Inner projections for two electrons on a sphere, with screened Coulomb repulsion

Two electrons on the surface of a sphere in ℝ³ have H = −½(∇₁² + ∇₂²) + V, with V = 30/(r + r³) along the chord r, for unit radius. E is the second level of symmetry ¹D°, whose states are functions of r times (x₁y₂ − x₂y₁)(z₁ − z₂) + (x₁z₂ − x₂z₁)(y₁ − y₂).

Bounds are rounded outwards (lower ones down, upper ones up). Gaps come from the printed numbers.

Write the state as f(r) times the free state with orbital momenta 1 and 2. On f, H = 4 + K + V, and means ⟨…⟩ have the weight r⁵(4 − r²) on [0, 2]. Here Krᵏ = ¼k(k + 8) rᵏ − k(k + 4) rᵏ⁻², so Kr = −5/r + (9/4)r, Kr² = −12 + 5r² and Kr³ = −21r + (33/4)r³. Its levels are 0, 5, 12, 21, 32, … ⟨Krᵏ⟩ = 0 and ⟨r⟩ = 32/21 give ⟨r⁻¹⟩ = 24/35, ⟨r²⟩ = 12/5, ⟨r³⟩ = 128/33, ⟨r⁴⟩ = 32/5, ⟨r⁵⟩ = 1536/143, ⟨r⁶⟩ = 128/7, ⟨r⁷⟩ = 2048/65, ⟨r⁸⟩ = 384/7 and ⟨r⁹⟩ = 8192/85.

Schwarz's inequality gives V ≥ |g⟩⟨g|/⟨g²/V⟩ for any g. Choosing g = (K − ε)f makes this weaker repulsion solvable: it lifts as many of K's levels above ε as the quadratic form G = ⟨fg⟩ + ⟨g²/V⟩ has negative directions. Try f = 1 − (5/12)r², with Kf = 5 − (25/12)r² and 1/V = (r + r³)/30:
⟨f²⟩ = ⟨1 − (5/6)r² + (25/144)r⁴⟩ = 1 − 2 + 10/9 = 1/9
⟨(r + r³)f²⟩ = ⟨r + (1/6)r³ − (95/144)r⁵ + (25/144)r⁷⟩ = 32/21 + 64/99 − 3040/429 + 640/117 = 128/231.
So G = (64/3465)(ε − 5)² − (1/9)(ε − 5), negative from 5.000 to 11.016. Hence E − 4 ≥ 11.015.

At ε = 12.935, two of three levels must be lifted:
f = 1 + 1.9647r − 3.7865r² + 1.3244r³
g = −9.8235/r + 32.503 − 48.8052195r + 30.0458775r² − 6.204814r³
⟨fg⟩ ≈ −0.1583
⟨g²/V⟩ ≈ 0.1058;
f = 1 − 4.3754r + 6.0453r² − 2.2385r³
g = 21.877/r − 85.4786 + 93.759649r − 47.9694555r² + 10.4873725r³
⟨fg⟩ ≈ −1.559299
⟨g²/V⟩ ≈ 1.559251.
G ≈ [[−0.0525, −1.34×10⁻⁶], [−1.34×10⁻⁶, −0.000048]] is negative definite, so E − 4 ≥ 12.935. Bazley's projection on 2, 3, 4, 8 and 16 of K's eigenfunctions gives 12.000, 12.945, 12.9667, 12.96905748 and 12.969057776.

Building f from the first n of 1, r, r², …, with Rayleigh–Ritz in the same, encloses E − 4. Gaps are relative to V's shift of this level, about 7.97.
n | lower | upper | gap | time
3 | 11.99 | 13.65 | 21% | 40 ms
4 | 12.935 | 12.993 | 0.73% | 10 ms
6 | 12.9690551 | 12.9690591 | 5.0×10⁻⁵% | 20 ms
8 | 12.969057809 | 12.969057849 | 5.0×10⁻⁷% | 40 ms
So 16.969057809 ≤ E ≤ 16.969057849.